Three-index conditions on a few orbitals: PH₂⁻ with P–H at 1.7 Å, (8e, 6o)

The model geometry is C2v, with these bond lengths in Å: each P–H 1.45. Angle: H1–P–H2 91°. From there P–H1 and P–H2 are set to 1.7 Å, the pieces moving rigidly. H is the Coulomb Hamiltonian of 8 electrons in the 6 natural orbitals of a ¹A₁ CASSCF/def2-SVP solution, with 5 inner orbitals (3 a₁, 1 b₁, 1 b₂) kept full. This finite model is defined by its integrals in double precision, and its lower bounds say nothing about the continuum.

Orbitals (C2v labels; main atomic weights):
1 (b₁): P 3pπ
2 (a₁): P 3s
3 (a₁): σ(P–H); P 3p 51%, H 1s 48%
4 (b₂): σ(P–H); H 1s 59%, P 3p 40%
5 (b₂): σ*(P–H); P 3p 59%, H 1s 41%
6 (a₁): σ*(P–H); H 1s 45%, P 3p 45%

The determinant Φ with occupations |222200⟩ lies at −341.7070 hartree. E is H's lowest singlet eigenvalue, in millihartree (mEh) from there, and −E will be called the correlation energy. On which orbitals must T1 and T2′ be imposed to mend the DQG lower bound?

Energy bounds are rounded outwards (lower ones down, upper ones up). The gaps and percentages that follow come from the printed numbers.

⟨H⟩ is linear in the one- and two-electron density matrices (the moments), so its minimum under conditions that every state obeys is a lower bound, here certified in interval arithmetic. The minimizing moments are called the optimum. With annihilators a, occupations n = a†a and their total N, ⟨B†B⟩ ≥ 0 for any linear combination B of monomials aa (D), a†a† (Q) or a†a (G). For aaa (T1) or a†aa (T2), the three-electron terms cancel in ⟨B†B + BB†⟩ ≥ 0. T2′ is ⟨B†B + CC†⟩ ≥ 0, where C is of type a†aa and B adds single annihilators to it. The moments are spin-invariant, and obey the sum rules ⟨X(N − 8)⟩ = ⟨XS_z⟩ = 0 for X = 1 or a†a.

Full CI (37 ¹A₁ functions) gives a state Ψ with the leading weights |222200⟩ 0.952, |221111⟩ 0.020, |222020⟩ 0.0085, |220202⟩ 0.0065, |222002⟩ 0.0046, |220220⟩ 0.0041 and occupations 1.999, 1.996, 1.956, 1.952, 0.051, 0.046. Ψ proves E ≤ −44.1345 and is numerically exact, so a lower bound's gap to that is its own slack. DQG gives E ≥ −45.755 in 0.1 s, a gap of 1.6205 mEh, or 3.7% of the correlation energy.

Restricted to k orbitals, T1 and T2′ are matrices with one row for each operator, or k(2k² − k + 1) spin-adapted rows. The DQG optimum, with (uncertified) occupations 1.998, 1.995, 1.955, 1.951, 0.055, 0.047, violates them by over 10⁻⁵ on 6 of the 15 pairs, 19 of the 20 triples and 15 of the 15 quadruples of orbitals. An eigenvalue is the least value of a condition's mean square over B with coefficients of norm 1. Each line below adds the conditions on one of the most violated sets to DQG, or on all sets of a size at once, as separate matrices.
orbitals | rows | lowest eigenvalue | E ≥ | DQG gap closed
{2,6} | 14 | −0.00018 | −45.749 | 0.4%
{5,6} | 14 | −0.00017 | −45.752 | 0.2%
{3,4,6} | 48 | −0.0016 | −45.620 | 8.3%
{3,4,5} | 48 | −0.0015 | −45.634 | 7.5%
{3,5,6} | 48 | −0.0012 | −45.688 | 4.1%
{3,4,5,6} | 116 | −0.0042 | −45.275 | 30%
{2,3,5,6} | 116 | −0.0026 | −45.363 | 24%
{2,4,5,6} | 116 | −0.0023 | −45.459 | 18%
{2,3,4,6} | 116 | −0.0023 | −45.344 | 25%
all pairs | 210 | – | −45.739 | 1.0%
all triples | 960 | – | −45.357 | 25%
all quadruples | 1740 | – | −44.842 | 56%

Now grow the best of those quadruples, 3, 4 [σ(P–H)] and 5, 6 [σ*(P–H)], by adding each time the orbital that exposes the lowest eigenvalue. The DQG optimum violates T1 on the set. Take B₁ = a₆↑a₄↓a₄↑ and B₂ = a₆↑a₃↓a₃↑ (braces are anticommutators).
rounded mean of | Ψ | DQG
{B₁†, B₁} = n₄↑n₄↓n₆↑ + (1−n₄↑)(1−n₄↓)(1−n₆↑) = 1 − n₄↑ − n₄↓ − n₆↑ + n₄↑n₄↓ + n₄↑n₆↑ + n₄↓n₆↑ | 0.0161 | 0.0186
{B₂†, B₂} = n₃↑n₃↓n₆↑ + (1−n₃↑)(1−n₃↓)(1−n₆↑) | 0.0095 | 0.0037
{B₁†, B₂} = [n₆↑ + (1−n₆↑)]a†₄↑a†₄↓a₃↓a₃↑ = a†₄↑a†₄↓a₃↓a₃↑ | 0.0114 | 0.0104
In the last column the cross term's size exceeds the Cauchy–Schwarz limit √(0.0186×0.0037) = 0.0083. For B = B₁ − 2B₂, ⟨B†B + BB†⟩ = 0.0186 + 4×0.0037 − 4×0.0104 = −0.0082, against 0.0085 in Ψ.
The DQG optimum violates T2′ on the set. Take B₁ = a†₄↓a₅↑a₃↑ and B₂ = a†₃↓a₅↑a₄↑.
rounded mean of | Ψ | DQG
{B₁†, B₁} = n₃↑(1−n₄↓)n₅↑ + (1−n₃↑)n₄↓(1−n₅↑) = n₄↓ − n₃↑n₄↓ + n₃↑n₅↑ − n₄↓n₅↑ | 0.0153 | 0.0178
{B₂†, B₂} = (1−n₃↓)n₄↑n₅↑ + n₃↓(1−n₄↑)(1−n₅↑) | 0.0090 | 0.0042
{B₁†, B₂} = −[n₅↑ + (1−n₅↑)]a†₃↑a†₃↓a₄↓a₄↑ = −a†₃↑a†₃↓a₄↓a₄↑ | −0.0114 | −0.0104
In the last column the cross term's size exceeds the Cauchy–Schwarz limit √(0.0178×0.0042) = 0.0086. For B = B₁ + 2B₂, ⟨B†B + BB†⟩ = 0.0178 + 4×0.0042 − 4×0.0104 = −0.0070, against 0.0057 in Ψ. With 116 rows on {3,4,5,6} (0.2 s), E ≥ −45.275: 30% of the DQG gap is closed.

Adding orbital 1 or 2 would expose an eigenvalue of −0.00070 or −0.0020, so 2 [P 3s] is next. The previous optimum violates T1 on the enlarged set. Take B₁ = a₄↑a₃↓a₂↑, B₂ = a₄↓a₃↑a₂↑, B₃ = a₆↓a₅↑a₂↑ and B₄ = a₆↑a₅↓a₂↑.
rounded mean of | Ψ | optimum
{B₁†, B₁} = n₂↑n₃↓n₄↑ + (1−n₂↑)(1−n₃↓)(1−n₄↑) = 1 − n₂↑ − n₃↓ − n₄↑ + n₂↑n₃↓ + n₂↑n₄↑ + n₃↓n₄↑ | 0.9635 | 0.9640
{B₂†, B₂} = n₂↑n₃↑n₄↓ + (1−n₂↑)(1−n₃↑)(1−n₄↓) | 0.9631 | 0.9638
{B₃†, B₃} = n₂↑n₅↑n₆↓ + (1−n₂↑)(1−n₅↑)(1−n₆↓) | 0.0108 | 0.0114
{B₄†, B₄} = n₂↑n₅↓n₆↑ + (1−n₂↑)(1−n₅↓)(1−n₆↑) | 0.0108 | 0.0113
{B₁†, B₂} = [n₂↑ + (1−n₂↑)]a†₃↓a†₄↑a₄↓a₃↑ = a†₃↓a†₄↑a₄↓a₃↑ | −0.0102 | −0.0115
{B₁†, B₃} = [n₂↑ + (1−n₂↑)]a†₃↓a†₄↑a₆↓a₅↑ = a†₃↓a†₄↑a₆↓a₅↑ | 0.0731 | 0.0767
{B₁†, B₄} = [n₂↑ + (1−n₂↑)]a†₃↓a†₄↑a₆↑a₅↓ = a†₃↓a†₄↑a₆↑a₅↓ | −0.0696 | −0.0735
{B₂†, B₃} = [n₂↑ + (1−n₂↑)]a†₃↑a†₄↓a₆↓a₅↑ = a†₃↑a†₄↓a₆↓a₅↑ | −0.0696 | −0.0735
{B₂†, B₄} = [n₂↑ + (1−n₂↑)]a†₃↑a†₄↓a₆↑a₅↓ = a†₃↑a†₄↓a₆↑a₅↓ | 0.0731 | 0.0767
{B₃†, B₄} = [n₂↑ + (1−n₂↑)]a†₅↑a†₆↓a₆↑a₅↓ = a†₅↑a†₆↓a₆↑a₅↓ | −0.0102 | −0.0106
For B = B₁ − B₂ − 6B₃ + 6B₄, the last column gives ⟨B†B + BB†⟩ = 0.9640 + 0.9638 + 36×0.0114 + 36×0.0113 + 2×0.0115 − 12×0.0767 − 12×0.0735 − 12×0.0735 − 12×0.0767 + 72×0.0106 = −0.0736, against 0.0342 in Ψ.
The previous optimum violates T2′ on the enlarged set. Take B₁ = a†₃↓a₄↑a₂↑ and B₂ = a†₂↓a₄↑a₃↑.
rounded mean of | Ψ | optimum
{B₁†, B₁} = n₂↑(1−n₃↓)n₄↑ + (1−n₂↑)n₃↓(1−n₄↑) = n₃↓ − n₂↑n₃↓ + n₂↑n₄↑ − n₃↓n₄↑ | 0.0107 | 0.0090
{B₂†, B₂} = (1−n₂↓)n₃↑n₄↑ + n₂↓(1−n₃↑)(1−n₄↑) | 0.0020 | 0.0015
{B₁†, B₂} = −[n₄↑ + (1−n₄↑)]a†₂↑a†₂↓a₃↓a₃↑ = −a†₂↑a†₂↓a₃↓a₃↑ | −0.0038 | −0.0047
In the last column the cross term's size exceeds the Cauchy–Schwarz limit √(0.0090×0.0015) = 0.0037. For B = B₁ + 2B₂, ⟨B†B + BB†⟩ = 0.0090 + 4×0.0015 − 4×0.0047 = −0.0038, against 0.0035 in Ψ. With 230 rows on {2,3,4,5,6} (0.4 s), E ≥ −44.2819: 91% of the DQG gap is closed.

Orbital 1 [P 3pπ] comes last. The previous optimum violates T1 on the enlarged set. Take B₁ = a₄↑a₃↓a₁↑, B₂ = a₄↓a₃↑a₁↑, B₃ = a₆↑a₅↓a₁↑ and B₄ = a₆↓a₅↑a₁↑.
rounded mean of | Ψ | optimum
{B₁†, B₁} = n₁↑n₃↓n₄↑ + (1−n₁↑)(1−n₃↓)(1−n₄↑) = 1 − n₁↑ − n₃↓ − n₄↑ + n₁↑n₃↓ + n₁↑n₄↑ + n₃↓n₄↑ | 0.96440 | 0.96423
{B₂†, B₂} = n₁↑n₃↑n₄↓ + (1−n₁↑)(1−n₃↑)(1−n₄↓) | 0.96440 | 0.96423
{B₃†, B₃} = n₁↑n₅↓n₆↑ + (1−n₁↑)(1−n₅↓)(1−n₆↑) | 0.01080 | 0.01045
{B₄†, B₄} = n₁↑n₅↑n₆↓ + (1−n₁↑)(1−n₅↑)(1−n₆↓) | 0.01080 | 0.01045
{B₁†, B₂} = [n₁↑ + (1−n₁↑)]a†₃↓a†₄↑a₄↓a₃↑ = a†₃↓a†₄↑a₄↓a₃↑ | −0.01021 | −0.01038
{B₁†, B₃} = [n₁↑ + (1−n₁↑)]a†₃↓a†₄↑a₆↑a₅↓ = a†₃↓a†₄↑a₆↑a₅↓ | −0.06958 | −0.06954
{B₁†, B₄} = [n₁↑ + (1−n₁↑)]a†₃↓a†₄↑a₆↓a₅↑ = a†₃↓a†₄↑a₆↓a₅↑ | 0.07307 | 0.07319
{B₂†, B₃} = [n₁↑ + (1−n₁↑)]a†₃↑a†₄↓a₆↑a₅↓ = a†₃↑a†₄↓a₆↑a₅↓ | 0.07307 | 0.07319
{B₂†, B₄} = [n₁↑ + (1−n₁↑)]a†₃↑a†₄↓a₆↓a₅↑ = a†₃↑a†₄↓a₆↓a₅↑ | −0.06958 | −0.06954
{B₃†, B₄} = [n₁↑ + (1−n₁↑)]a†₅↓a†₆↑a₆↓a₅↑ = a†₅↓a†₆↑a₆↓a₅↑ | −0.01023 | −0.01018
For B = B₁ − B₂ + 7B₃ − 7B₄, the last column gives ⟨B†B + BB†⟩ = 0.96423 + 0.96423 + 49×0.01045 + 49×0.01045 + 2×0.01038 − 14×0.06954 − 14×0.07319 − 14×0.07319 − 14×0.06954 + 98×0.01018 = −0.02548, against 0.01596 in Ψ.
The previous optimum violates T2′ on the enlarged set. Take B₁ = a†₃↓a₄↑a₁↑ and B₂ = a†₁↓a₄↑a₃↑.
rounded mean of | Ψ | optimum
{B₁†, B₁} = n₁↑(1−n₃↓)n₄↑ + (1−n₁↑)n₃↓(1−n₄↑) = n₃↓ − n₁↑n₃↓ + n₁↑n₄↑ − n₃↓n₄↑ | 0.01107 | 0.01140
{B₂†, B₂} = (1−n₁↓)n₃↑n₄↑ + n₁↓(1−n₃↑)(1−n₄↑) | 0.00112 | 0.00060
{B₁†, B₂} = −[n₄↑ + (1−n₄↑)]a†₁↑a†₁↓a₃↓a₃↑ = −a†₁↑a†₁↓a₃↓a₃↑ | −0.00259 | −0.00289
In the last column the cross term's size exceeds the Cauchy–Schwarz limit √(0.01140×0.00060) = 0.00262. For B = B₁ + 4B₂, ⟨B†B + BB†⟩ = 0.01140 + 16×0.00060 − 8×0.00289 = −0.00212, against 0.00827 in Ψ. With 402 rows on {1,2,3,4,5,6} (0.7 s), E ≥ −44.1409: 99.6% of the DQG gap is closed, and 0.0064 mEh (0.015% of the correlation energy) is left.

Leaving one orbital out loses part of the full gain, from DQG to T1 and T2′ on all orbitals:
orbital | occupation in Ψ | E ≥ | share of the full gain lost
1 [P 3pπ] | 1.999 | −44.2819 | 8.7%
2 [P 3s] | 1.996 | −45.201 | 66%
3 [σ(P–H)] | 1.956 | −45.379 | 77%
4 [σ(P–H)] | 1.952 | −45.303 | 72%
5 [σ*(P–H)] | 0.051 | −45.300 | 72%
6 [σ*(P–H)] | 0.046 | −45.334 | 74%

So 5 of the 6 orbitals, with 57% of the rows, bring 91% of what all 6 gain.